Bottom of the lowest band, from local energies, in a simple cubic lattice with space group Pa3̄

A particle in the infinite continuum has H = −∇² + V, where

V = 1.5 C₁
C₁ = cos 2x sin 2y sin z + cyclic

Lengths are in units of a/2π and energies of (2πħ/a)²/2m, for a cube of side a. Reciprocal vectors G = (h, j, l) have integer entries, and |G|² = h² + j² + l². Bound the least energy E₀, which is measured from V's mean. “+ cyclic” adds the two images, under x → y → z → x, of all the terms before it in its sum.

Bounds are rounded outwards (lower ones down, upper ones up). Percentages come from the printed numbers.

Term by term V ≥ −(1.5×3) = −4.5, and subdividing the cell proves V ≥ v = −2.09. To improve on E₀ ≥ −2.09, write H = (∇ + ∇S)†·(∇ + ∇S) + ε, with S real and periodic. Here ε = V + ∇²S − |∇S|² is the local energy of exp(−S). The first term is nonnegative and annihilates exp(−S), so min ε ≤ E₀ ≤ max ε (Barta).

Build S from C₁. Each symmetrized wave C below has −∇²C = tC, so its coefficient in ∇Cᵢ·∇Cⱼ is that in CᵢCⱼ times (tᵢ + tⱼ − t)/2.

wave | t | size at most
C₁ | 9 | 3
C₂ = cos 2x + cos 2y + cos 2z | 4 | 3
C₃ = sin 4x cos y sin z + cyclic | 18 | 3
C₄ = cos(4x + 2y) + cos(4x − 2y) + cyclic | 20 | 6
C₅ = cos(4x + 2z) + cos(4x − 2z) + cyclic | 20 | 6
C₆ = sin 4x cos 3y sin z + cyclic | 26 | 3
C₇ = sin 4x cos y sin 3z + cyclic | 26 | 3
C₈ = cos(4x + 4y) + cos(4x − 4y) + cyclic | 32 | 6
C₉ = sin 4x cos 3y sin 3z + cyclic | 34 | 3
C₁₀ = cos 4x cos 4y cos 2z + cyclic | 36 | 3

C₁² = 3/8 − (1/8) C₂ − (1/4) C₃ + (1/16) C₄ − (1/16) C₅ + (1/4) C₆ + (1/4) C₇ − (1/16) C₈ − (1/4) C₉ + (1/8) C₁₀, so |∇C₁|² = 27/8 − (7/8) C₂ − (1/16) C₄ + (1/16) C₅ − C₆ − C₇ + (7/16) C₈ + 2 C₉ − (9/8) C₁₀

For S = s₁C₁, ε has mean −3.375 s₁², and its terms include C₁ times 1.5 − 9 s₁.

The coefficient 1/6 would make ∇²S cancel V. Tuned for a term-by-term estimate, S = 0.17 C₁ gives
ε = −0.0975375 − 0.03 C₁ + 0.0252875 C₂ + 0.00180625 C₄ − 0.00180625 C₅ + 0.0289 C₆ + 0.0289 C₇ − 0.01264375 C₈ − 0.0578 C₉ + 0.0325125 C₁₀.
The waves add up to at most 0.70774 in size, so E₀ ≥ −0.8053.

Tuned for the true minimum, S = 0.15 C₁ gives
ε = −0.0759375 + 0.15 C₁ + 0.0196875 C₂ + 0.00140625 C₄ − 0.00140625 C₅ + 0.0225 C₆ + 0.0225 C₇ − 0.00984375 C₈ − 0.045 C₉ + 0.0253125 C₁₀.
At (π/2, π/2, π/2), ε ≈ −0.2700, and subdivision proves −0.3096 ≤ ε ≤ 0.209 everywhere.

Since min ε is concave in S, it can be maximized numerically, and then proved by subdivision. The listed waves join S in order of their terms' sizes in the last ε above. The shortfall is measured from the upper end of −0.093486 ≤ E₀ ≤ −0.093485, which Ritz's method and a Schur complement give in 514 fully symmetric functions (the ground state is positive, so it has that symmetry).

waves in S | rounded coefficient of C₁ | E₀ ≥ | relative shortfall | time
C₁ | 0.15 | −0.3066 | 228% | 0.3 s
+ C₉, C₁₀ | 0.16 | −0.1773 | 90% | 0.6 s
+ C₂, C₆, C₇ | 0.16 | −0.1714 | 83% | 0.6 s
+ C₃, C₄, C₅, C₈ | 0.17 | −0.1092 | 17% | 0.9 s
+ 10 more from the previous row's ε | 0.17 | −0.0985 | 5.4% | 1.5 s

Second-order perturbation theory gives −1.5²×(3/8)/9 ≈ −0.09375, which is provably too low, by about 0.28% of |E₀|.

Scale V by λ, and compare the first row's bound and relative shortfall with those of the Schur complement on the 7 functions of least t, which lowers λV among the rest to a floor proved afresh for each λ. Barta's bounds use the unrounded coefficients.

λ | E₀ at most | floor of λV | rounded coefficient in S | Barta | Schur
0.25 | −0.005858332 | −0.523 | 0.041 | −0.02072 (254%) | −0.005858364 (0.00055%)
1 | −0.093485 | −2.09 | 0.15 | −0.3066 (228%) | −0.093519 (0.036%)
4 | −1.439 | −8.36 | 0.45 | −3.18 (121%) | −1.479 (2.8%)
16 | −15.7 | −33.5 | 1.0 | −20.9 (33%) | −25.3 (61%)

Barta's bound is the higher only at λ = 16.